Glauber dynamics of a soft Widom–Rowlinson mixture on the sawtooth chain

Every site of the sawtooth chain (each base site has 2 base bonds and 2 slanted bonds; each tip site has 2 slanted bonds) has a particle A or B, or none (0). A configuration's weight has a factor 0 per base bond that joins A to B, 1/4 per slanted bond that joins A to B, 1/5 per particle on base sites and 3 per particle on tip sites. At rate 1 each site is redrawn given the rest. Bound the generator's least nonzero decay rate Δ, for all large periodic systems whose length is a multiple of 6 cells.

All bounds and ranges are rounded outwards (lower limits down, upper ones up). The percentage width comes from the printed bounds.

Dobrushin's bound. A one-site difference between two coupled copies heals at rate 1. It spreads to a neighbour no faster than its influence, the total variation by which it changes that neighbour's law. So Δ ≥ 1 − Σ influence. Throughout, outside neighbours are treated as independent, even if shared or adjacent, which only adds cases. A site's law, as one neighbour (the partner) changes, with one row for each value of its odds, up to symmetry:
other neighbours | odds A:0:B without the partner | odds if the partner is A, 0, B | influence
base site, base bond (largest only):
base 0, slanted AB | 1:20:1 | 1:20:0, 1:20:1, 0:20:1 | 1/21
base 0, slanted 00 | 1:5:1 | 1:5:0, 1:5:1, 0:5:1 | 1/6
base 0, slanted A0 | 4:20:1 | 1:5:0, 4:20:1, 0:20:1 | 1/6
base 0, slanted AA | 16:80:1 | 1:5:0, 16:80:1, 0:80:1 | 1/6
base A, slanted AA | 1:5:0 | 1:5:0, 1:5:0, 0:1:0 | 1/6
base site, slanted bond:
base AB, slanted A | 0:1:0 | 0:1:0, 0:1:0, 0:1:0 | 0
base 00, slanted 0 | 1:5:1 | 4:20:1, 1:5:1, 1:20:4 | 3/25
base 00, slanted A | 4:20:1 | 16:80:1, 4:20:1, 1:20:1 | 255/2134
base AA, slanted B | 1:20:0 | 1:20:0, 1:20:0, 1:80:0 | 20/567
base AA, slanted A | 1:5:0 | 1:5:0, 1:5:0, 1:20:0 | 5/42
tip site, slanted bond:
slanted 0 | 3:1:3 | 12:4:3, 3:1:3, 3:4:12 | 9/19
slanted A | 12:4:3 | 48:16:3, 12:4:3, 3:4:3 | 279/670
Here weighting base and tip sites 11:4 multiplies each term by the neighbour's weight over the site's, and 1 − max(2·1/6 + (8/11)·9/19, (11/2)·0.12) gives Δ ≥ 202/627.

Pairs. Minus the generator is a sum H of projectors hₓ = 1 − (conditional average over site x), which commute unless adjacent, so H² ≥ H + Σ{h,h′} over bonds. Also {h,h′} ≥ −c(th + h′/t) for any t > 0, with c the two sites' maximal correlation given the rest. The largest distinct values:
bond | their odds without each other | joint weights | c²
base | 1:5:0, 1:20:4 | [[1,20,0], [5,100,20], [0,0,0]] | 2/75
base | 1:5:0, 1:80:16 | [[1,80,0], [5,400,80], [0,0,0]] | 8/291
base | 1:5:0, 0:5:1 | [[0,1,0], [0,5,1], [0,0,0]] | 1²/(1·6·6·1) = 1/36
base | 16:80:1, 1:80:16 | [[1,80,0], [5,400,80], [0,5,1]] | 0.0272
slanted | 1:5:0, 3:4:12 | [[3,4,3], [15,20,60], [0,0,0]] | 3/76
slanted | 4:20:1, 3:4:12 | [[48,64,48], [240,320,960], [3,16,48]] | 0.0404
slanted | 1:5:1, 12:4:3 | [[48,16,3], [240,80,60], [12,16,12]] | 0.0436
slanted | 1:5:1, 3:1:3 | [[12,4,3], [60,20,60], [3,4,12]] | 27/475
So c ≤ 1/6 on base bonds and 0.2385 on slanted bonds. Then weighting base and tip sites 7:5 multiplies each term by the neighbour's weight over the site's, and 1 − max(2·1/6 + (10/7)·0.2385, (14/5)·0.2385) gives Δ ≥ 0.325.

The coefficient of h may depend on the other sites, which h leaves alone. An exact check shows {h,h′} + ah + a′h′ ≥ 0 with these a, listed by the site's odds without its partner, for partner A, 0, B (a dash where h vanishes):
base site, base bond: 1:5:0 → 0.22, 0.17, –; 1:20:0 → −0.15, 0.1, –; 1:80:0 → −0.17, 0.06, –; 16:80:1 → 0.27, 0.17, −0.4; 4:20:1 → 0.34, 0.16, −0.4; 1:20:1 → 0.14, 0.05, 0.14; 1:5:1 → 0.42, 0.14, 0.42; 1:20:4 → −0.4, 0.16, 0.34; 1:80:16 → −0.4, 0.17, 0.27; 0:80:1 → –, 0.06, −0.17; 0:20:1 → –, 0.1, −0.15; 0:5:1 → –, 0.17, 0.22
base site, slanted bond: 1:5:0 → 0.07, 0, 0.46; 1:20:0 → −0.11, 0.42, 0.46; 4:20:1 → 0.13, 0.06, 0.25; 1:5:1 → 0.21, 0.16, 0.21; 1:20:4 → 0.25, 0.06, 0.13; 0:20:1 → 0.46, 0.42, −0.11; 0:5:1 → 0.46, 0, 0.07
tip site, slanted bond: 12:4:3 → 0.29, 0.24, 1.01; 3:1:3 → 0.34, 0.29, 0.34; 3:4:12 → 1.01, 0.24, 0.29
Over its bonds, a site's a add up, in some of the tightest cases, to 2·0.17 + 2·0.13 = 0.6 amid base 00, slanted AA (base); 2·0.16 + 0.06 + 0.21 = 0.59 amid base 00, slanted A0 (base); 2·0.05 + 0.25 + 0.25 = 0.6 amid base 00, slanted AB (base); 2·0.14 + 2·0.16 = 0.6 amid base 00, slanted 00 (base); 2·0.16 + 0.21 + 0.06 = 0.59 amid base 00, slanted 0B (base); 2·0.17 + 2·0.13 = 0.6 amid base 00, slanted BB (base); 2·0.29 = 0.58 amid slanted 00 (tip). Leaving out cases in which two neighbours exclude each other, the largest possible sum is 0.6, so Δ ≥ 0.4.

Clusters. A semidefinite program shares the products in H² among the bonds and the connected sets of k sites, so that each set's Σb{h,h′} + Σah is ≥ 0 for every boundary. Then Δ ≥ 1 − Σa, summed over the sets that contain a site, amid neighbours that do not exclude each other.
k | shapes | boundary cases | Δ ≥ (each a constant) | Δ ≥ (each a depends on the neighbours) | unknowns in the latter | seconds
2 | 2 | 102 | 0.328 | 0.430 | 60 | 0.09
3 | 4 | 874 | 0.478 | 0.526 | 302 | 6
Without the positive products of non-neighbours, k = 3 gives 0.524.

Upper bound. Δ ≤ ⟨H²⟩/⟨H⟩ for any test function. Take Σεₓuₓ, with u = 1, 0, −1 on A, 0, B and ε of one sign, of size 3:1 on base and tip sites. With dₓ = hₓuₓ, the ratio is 1 + 2Σ_bonds Re(ε*ε′)⟨dd′⟩/Σ_sites |ε|²⟨d²⟩. Each average lies between its extremes over all boundary conditions of a surrounding patch:
patch | ⟨d²⟩ base | ⟨d²⟩ tip | ⟨dd′⟩ base | ⟨dd′⟩ slanted | Δ ≤
7 sites (0.03 s) | 0.125 to 0.135 | 0.771 to 0.777 | −0.00836 to −0.0073 | −0.0601 to −0.0559 | 0.598
10 sites (0.07 s) | 0.1283 to 0.129 | 0.774 to 0.776 | −0.00775 to −0.00747 | −0.0578 to −0.0573 | 0.576
12 sites (0.3 s) | 0.1286 to 0.1289 | 0.7746 to 0.7749 | −0.0077 to −0.00765 | −0.0577 to −0.0575 | 0.573
Per cell, the last is 1 + (−18·0.00765 − 12·0.0575)/(9·0.1289 + 0.7749). So 0.526 ≤ Δ ≤ 0.573, a width of 8.2% of the upper bound.